Casimir bounds for spins 1/2 on a polyhedron of 16 triangles and 6 quadrilaterals

All 16 sites have spin s = 1/2. H = Σ J Sᵢ·Sⱼ over 36 bonds:
J = 1 on the path 1–2–…–16, 1–4, 1–7, 2–5, 2–7, 2–8, 3–5, 4–6, 4–7, 5–8, 5–16, 6–15, 7–10, 9–11, 9–12, 9–13, 9–16, 10–15, 11–14, 11–15, 13–15, 13–16
Bound E₀, the lowest of its 65,536 energies, by splitting H into solvable pieces.

Bounds are rounded outwards (lower ones down, upper ones up). Gaps, the slack and its shares come from the printed numbers.

If H is a sum of pieces, E₀ is at least the sum of their lowest eigenvalues. S(A) sums the spins on the sites A, so S(A)² = Σ s(s+1) + 2Σ Sᵢ·Sⱼ. Two such spins of sizes a and b, coupled to c (written a ⊗ b → c), have S(A)·S(B) = [c(c+1) − a(a+1) − b(b+1)]/2. Images are under the 8 symmetries generated by (2 4)(6 8)(9 15)(12 14), (1 3)(5 7)(10 16)(11 13) and (1 14)(2 13)(3 12)(4 11)(5 9)(6 10)(7 15)(8 16).

Minimizing each bond, E₀ ≥ −36×(1/2)×(1/2 + 1) = −27. That would need S₅·S(2,3,4,6,8,16) = −6×0.75 = −4.5, below its minimum −2.

A star is a site with some of its neighbours. A linear program shares the couplings among stars:
  S₂·S(1,3,5,7,8) ≥ −(1/2)×(5/2 + 1) = −1.75; likewise S₄·S(1,3,5,6,7), S₁₁·S(9,10,12,14,15) and S₁₃·S(9,12,14,15,16)
  S₅·S(3,6,8,16) ≥ −(1/2)×(2 + 1) = −1.5; likewise S₇·S(1,6,8,10), S₉·S(8,10,12,16) and S₁₅·S(6,10,14,16)
So E₀ ≥ −4×1.75 − 4×1.5 = −13. No weights do better: ⟨Sᵢ·Sⱼ⟩ = −0.25 on 1–2, 2–5, 5–6, 5–16; −0.75 on 1–7, 2–8 (and images) obeys all such inequalities at this energy. But it makes S(1,2,7)² = 2.25 + 2×(−2×0.25 − 0.75) = −0.25, below its minimum 0.75.

Adding triangles:
  0.5 S₂·S(1,3,5,7) ≥ −0.5×(1/2)×(2 + 1) = −0.75; likewise S₄·S(1,3,5,7), S₁₁·S(9,12,14,15) and S₁₃·S(9,12,14,15)
  S₆·S(4,5,7,15) ≥ −(1/2)×(2 + 1) = −1.5; likewise S₈·S(2,5,7,9), S₁₀·S(7,9,11,15) and S₁₆·S(5,9,13,15)
  0.25 S(1,2,7)² ≥ 0.25×(1/2)×(3/2) = 0.1875 [8 images]
Pairs in several pieces get their full J: 2×0.5 = 1 on 1–2, 1–7, 2–5 (and pairs equivalent by symmetry). Subtract the squares' s(s+1) terms, 6×0.75 = 4.5. So E₀ ≥ −4×0.75 − 4×1.5 + 8×0.1875 − 4.5 = −12. Bicliques such as S(2,4)·S(1,3,5,7) gain nothing.

Any state's mean energy bounds E₀ from above. A collinear state with 2, 4, 5, 7, 9, 11, 13, 15 down frustrates 2–5, 2–7, 4–5, 4–7, 9–11, 9–13, 11–15, 13–15 and gives −28×0.25 + 8×0.25 = −5. In a coupled state Sᵢ acts as gᵢS(A) (projection theorem), with g = 1 at first. Joining A to B adds the energy K times the product S(A)·S(B), where K = Σ J gᵢgⱼ over the bonds between them:
  Align S(1,3) to 1: g = 1/2.
  Align S(2,4) to 1: g = 1/2.
  Align S(5,9,15) to 3/2: g = 1/3.
  Align S(6,8,10) to 3/2: g = 1/3.
  Align S(11,13) to 1: g = 1/2.
  Align S(12,14) to 1: g = 1/2.
  S(11,13) with S(12,14), 1 ⊗ 1 → 0: product (0 − 2 − 2)/2 = −2, K = 4×1×(1/2)×(1/2) = 1, energy −2.
  S(1,3) with S(2,4), 1 ⊗ 1 → 0: product (0 − 2 − 2)/2 = −2, K = 4×1×(1/2)×(1/2) = 1, energy −2.
  S(5,9,15) with S₁₆, 3/2 ⊗ 1/2 → 1: product (2 − 3.75 − 0.75)/2 = −1.25, K = 3×1×(1/3) = 1, energy −1.25; g scales by (3.75 − 1.25)/2 = 5/4 and −1/4.
  S(5,9,15,16) with S₇, 1 ⊗ 1/2 → 3/2: product (3.75 − 2 − 0.75)/2 = 0.5, K = 0, energy 0; g scales by (2 + 0.5)/3.75 = 2/3 and 1/3.
  S(5,7,9,15,16) with S(6,8,10), 3/2 ⊗ 3/2 → 0: product (0 − 3.75 − 3.75)/2 = −3.75, K = 6×1×(5/18)×(1/3) + 3×1×(1/3)×(1/3) = 8/9, energy −10/3.
So E₀ ≤ −2×2 − 1.25 − 10/3 = −103/12, with S = 0.

method | certified E₀ | relative gap to −9.0351
36 bonds | ≥ −27.0000 | 199%
+ 392 stars | ≥ −13.0000 | 44%
+ 16 triangles | ≥ −12.0000 | 33%
+ 54 bicliques | ≥ −12.0000 | 33%
+ mixtures of S(A)², S(B)², S(A)·S(B) on pairs, ≤ 6 connected sites, stars or bicliques (0.4 s) | ≥ −10.0779 | 12%
SDP, ⟨O†O⟩ ≥ 0 for O linear in the spins (26 moments, <0.1 s) | ≥ −16.5001 | 83%
SDP, O quadratic (826 moments, 1 s) | ≥ −9.2218 | 2.1%
collinear | ≤ −5.0000 | 45%
coupled | ≤ −8.5833 | 5.0%
matrix-product state (70 multiplets kept, S = 0, 0.8 s) | ≤ −9.0351 | 0

Uncertified ⟨Sᵢ·Sⱼ⟩, averaged over images, in the matrix-product state (coupled state in brackets): −0.482 (−0.500) on 1–2, −0.047 (0.000) on 1–7, 0.002 (0.000) on 2–5, −0.101 (0.000) on 2–8, −0.366 (−0.382) on 5–6, −0.419 (−0.382) on 5–16. The last split's slack, −9.0351 + 12 = 2.9649, divides among its pieces by how far their means in that state (from unrounded correlations) exceed their minima:
piece | mean | minimum | share with images
0.5 S₂·S(1,3,5,7) | −0.48 | −0.75 | 36%
S₆·S(4,5,7,15) | −1.253 | −1.5 | 33%
0.25 S(1,2,7)² | 0.299 | 0.1875 | 30%
Rounding makes the shares total 99%.